A conformal image of the disc, of degree 7

The region is the image of |z| < 1 under f = z + z²/2 + z³/3 + z⁴/4 + z⁵/10 + z⁶/24 + z⁷/28. Bound the lowest eigenvalue λ of the continuum −∇² with a hard wall.

Bounds are rounded outwards (lower ones down, upper ones up). Gaps and percentages come from the printed bounds.

Here f′ = 1 + z + z² + z³ + z⁴/2 + z⁵/4 + z⁶/4. As (1 − z)f′ = 1 − z⁴/2 − z⁵/4 − z⁷/4 has a positive real part, f is close-to-convex and so one-to-one (Kaplan). Pulled back to the disc, with z = r exp(iθ), the problem is −∇²ψ = λ|f′|²ψ. The area is π(1 + 1/2 + 1/3 + 1/4 + 1/20 + 1/96 + 1/112) ≤ 2.15268π, so with j = 2.4048255…, Faber–Krahn gives λ ≥ j²/2.15268 ≥ 2.686. The trial state 1 − r² gives λ ≤ 1/(1/6 + 1/24 + 1/60 + 1/120 + 1/840 + 1/5376 + 1/8064) ≤ 4.259. The torsion function solves −∇²w₁ = |f′|² term by term:

source | term of w₁ | ∫source×w₁/π
1 | (1 − r²)/4 | 519/2560
r² | (1 − r⁴)/16 | 0.0720130
r⁴ | (1 − r⁶)/36 | 0.0374642
r⁶ | (1 − r⁸)/64 | 0.0231007
r⁸/4 | (1 − r¹⁰)/400 | 0.0039279
r¹⁰/16 | (1 − r¹²)/2304 | 0.0007122
r¹²/16 | (1 − r¹⁴)/3136 | 0.0005407
2r × cos θ | (r − r³)/4 × cos θ | 0.0801897
2r³ × cos θ | (r − r⁵)/12 × cos θ | 0.0418692
2r⁵ × cos θ | (r − r⁷)/24 × cos θ | 0.0258722
r⁷ × cos θ | (r − r⁹)/80 × cos θ | 0.0088104
r⁹/4 × cos θ | (r − r¹¹)/480 × cos θ | 0.0015991
r¹¹/8 × cos θ | (r − r¹³)/1344 × cos θ | 0.0006074
2r² × cos 2θ | (r² − r⁴)/6 × cos 2θ | 0.0263641
2r⁴ × cos 2θ | (r² − r⁶)/16 × cos 2θ | 0.0162264
r⁶ × cos 2θ | (r² − r⁸)/60 × cos 2θ | 0.0055093
r⁸/2 × cos 2θ | (r² − r¹⁰)/192 × cos 2θ | 0.0019952
r¹⁰/4 × cos 2θ | (r² − r¹²)/560 × cos 2θ | 0.0007564
2r³ × cos 3θ | (r³ − r⁵)/8 × cos 3θ | 37/3840
r⁵ × cos 3θ | (r³ − r⁷)/40 × cos 3θ | 0.0032564
r⁷/2 × cos 3θ | (r³ − r⁹)/144 × cos 3θ | 0.0011753
r⁹/2 × cos 3θ | (r³ − r¹¹)/224 × cos 3θ | 0.0008888
r⁴ × cos 4θ | (r⁴ − r⁶)/20 × cos 4θ | 13/9600
r⁶/2 × cos 4θ | (r⁴ − r⁸)/96 × cos 4θ | 0.0004888
r⁸/2 × cos 4θ | (r⁴ − r¹⁰)/168 × cos 4θ | 0.0003697
r⁵/2 × cos 5θ | (r⁵ − r⁷)/48 × cos 5θ | 1/4608
r⁷/2 × cos 5θ | (r⁵ − r⁹)/112 × cos 5θ | 0.0001639
r⁶/2 × cos 6θ | (r⁶ − r⁸)/56 × cos 6θ | 0.0000797

The last column adds up to m₁ ≤ 0.56793. The disc with the same torsional rigidity πm₁ has a lower level (Kohler-Jobin), so λ ≥ j²/√(8m₁) ≥ 2.7131. Iterate −∇²wₙ₊₁ = |f′|²wₙ exactly, with mₙ = ∫|f′|²wₙ/π and m₀ = area/π. Then wₙ has the energy m₂ₙ₋₁/m₂ₙ, an upper bound, and the variance m₂ₙ₋₂/m₂ₙ − (m₂ₙ₋₁/m₂ₙ)². From below, Payne–Rayner's (∫ψ)² ≥ (4π/λ)∫ψ² gives λ²ⁿ⁺¹ ≥ 4/m₂ₙ, and Temple can use λ₂ ≥ 5.37, twice Faber–Krahn's bound (Krahn–Szegő).

n | m₂ₙ₋₁ | m₂ₙ | variance | Payne–Rayner | Temple | upper | Temple's gap/upper | time so far
1 | 0.567922 | 0.200795 | 2.721 | 2.7108 | 1.757 | 2.8284 | 38% | 5 ms
2 | 0.0732740 | 0.0268767 | 0.0382 | 2.7197 | 2.711 | 2.7264 | 0.56% | 30 ms
3 | 0.00986741 | 0.00362332 | 0.0013 | 2.7208 | 2.72281 | 2.72331 | 0.018% | 0.1 s

The best mixtures of the first two, three and four iterates put λ in [2.7168, 2.7237], [2.723177, 2.723195] and [2.723194, 2.723195]. Against the last upper bound, Faber–Krahn is 1.4% too low, and Kohler-Jobin 0.37%.